Sums of squares for the gap of an AKLT chain with uniaxial anisotropy

On an infinite chain with the spin-1 states |+⟩, |0⟩, |−⟩, Ω has amplitudes ⋯A(s₁)A(s₂)⋯, where
A(+) = [[0,6], [0,0]]
A(0) = [[1,0], [0,−1]]
A(−) = [[0,0], [−1,0]]
In H = Σhᵢ, each h projects 2 adjacent sites on the kernel of their density matrix in Ω. Bound the bulk gap Δ.

All bounds are rounded outwards (lower ones down, upper ones up). The percentage width comes from the printed bounds, as does the factor after “at least”, which is rounded down.

The entries of A(s₁)A(s₂) give the 2-site states that occur in Ω:
(1,1): −6|+−⟩ + |00⟩
(1,2): −6|+0⟩ + 6|0+⟩
(2,1): |0−⟩ − |−0⟩
(2,2): |00⟩ − 6|−+⟩
They span 4 of 9 dimensions. Products of length 2 span all 2×2 matrices and 3 sites have exactly 4 zero-energy states. So on any longer stretch those differ only by their end indices, and Ω is the infinite chain's only one. The range of h, split into the parts P that it does not mix, is the orthogonal complement, spanned by these orthogonal vectors (squared norms in brackets):
P₁: φ₁ = |++⟩ (1)
P₂: φ₂ = |−−⟩ (1)
P₃: φ₃ = |+0⟩ + |0+⟩ (2)
P₄: φ₄ = |+−⟩ + 6|00⟩ + |−+⟩ (38)
P₅: φ₅ = |0−⟩ + |−0⟩ (2)

The transfer map E(X) = ΣA(s)XA(s)ᵀ is [[1,36], [1,1]] on X₁₁,X₂₂ and −1 on X₁₂ (likewise transposed). From (x + 5)(x + 1)²(x − 7) = 0 its top eigenvalue is λ = 7, with left eigenvector L = diag(1, 6) and right R = diag(6, 1). The next in modulus is −5, so the correlation length is 2.97.

Upper bound. Superpose, with phases zˣ = e^(ikx), the states in which site x has B in place of A, where B(+) = 0, B(0) = e₂₂, B(−) = e₂₁ in matrix units eᵢⱼ. A term of H feels only the copies with B under it, and each φ with N ≠ 0 contributes:
φ | N = ⟨φ|BA + zAB⟩ | tr(N†LNR)/‖φ‖²
φ₃ | 6ze₁₂ | 18
φ₄ | 6ze₁₁ − 6ze₂₂ | 216/19
φ₅ | −ze₂₁ | 18
The sum 900/19, over λ²tr(LR) = 588, is the energy per site: 75/931 at k = π. Less their component −1/2 along Ω, copies 0,1,2,3 sites apart overlap by 1/4, −5/28, 25/196, −125/1372, and the Fourier sum of all overlaps is the squared norm per site, 3/2. So Δ ≤ 50/931. The single mode Σₓe^(ikx)(Oₓ − ⟨O⟩)Ω with O = Sᶻ and k = π gives 50/931. Optimizing B on 1, 2, 3, 4, 5 sites (8, 24, 72, 216, 648 parameters, 1 s) gives Δ ≤ 50/931, 0.05352, 0.05351, 0.05351, 0.05351 at k = π.

A short certificate, checked exactly, is M = 0.5{h₁,h₂} + 0.5{h₂,h₃} + {h₁,h₃} + ΣᵢΣ_P aᵢ(P) Pᵢ ≥ 0, where h = ΣP:
P | a₁, a₂, a₃ | 1 − Σa
P₁, P₂, P₄ | 0.2, 0.5, 0.26 | 0.04
P₃, P₅ | 0.25, 0.48, 0.23 | 0.04
The anticommutators have total weight 1 at each distance up to 2, as in H², and farther terms commute and have products ≥ 0. So the translates of M add up to at most H² − 0.04H, and Δ ≥ 0.04.

Lower bounds. Let εₘ be the least nonzero level of m consecutive terms with open ends. Terms more than 1 apart commute, so their products are ≥ 0, and ‖h‖ ≤ 1. Squaring the block and adding its translates, as Knabe did, then gives Δ ≥ (mεₘ − 1)/(m − 1), which no length below makes positive. Gosset and Mozgunov's weights j(m + 1 − j) on the terms give (28/27)(ε₆ − 3/28) at m = 6. More flexibly, a semidefinite program makes Σᵢⱼhᵢhⱼ/(m − |i − j|) − γΣhᵢ/m + Y⊗1 − 1⊗Y ≥ 0 on the block, where Y acts on the excited states of m − 1 terms, within each class of strings that they connect. Over all translates Y cancels and only distant products are missing, so H² ≥ γH and Δ ≥ γ.
m | largest matrix | εₘ ≥ | Gosset–Mozgunov | unknowns in Y | γ | seconds
2 | 7 | 1/2 | none | 5 | none | <0.01
3 | 19 | 0.3219 | 0.0304 | 59 | 0.0504 | 0.04
4 | 51 | 0.2300 | 1/28 | 525 | 0.05323 | 0.2
5 | 141 | 0.1778 | 0.0382 | 4407 | 0.05333 | 13
6 | 393 | 0.1456 | 0.0398 | – | not run | 0.2

What mattered at m = 4. Each version of that inequality is limited by a worst block state (uncertified), whose products at distance 0, 1, … add up to about the best γ, in units of its energy. With Y = 0 it has 14, 36, 36, 14% of its energy on successive terms (averaged over degenerate states), whereas Y forces equal shares.
version | % of its energy in the leading parts of h | products by distance | γ
Y = 0 | P₄: 41, P₃: 29, P₅: 29, the rest: 1 | 1.000, −1.030, 0.006, ≈0 | none
no products beyond distance 1 | P₄: 42, P₃: 28, P₅: 28, P₁: 1, the rest: 1 | 1.0000, −0.9588 | 0.0412
full | P₄: 38, P₃: 31, P₅: 31, the rest: <1 | 1.0000, −0.9521, 0.0053, ≈0 | 0.05323
The best trial state puts <1, <1, 38, 24, 38% of its energy in P₁, P₂, P₃, P₄, P₅.

So 0.05333 ≤ Δ ≤ 0.05351, a width of 0.34% of the upper bound. The level ε₆ exceeds Δ by a factor of at least 2.7. A ring of 9 sites has gap 0.110 (uncertified), but these bounds are for the infinite chain.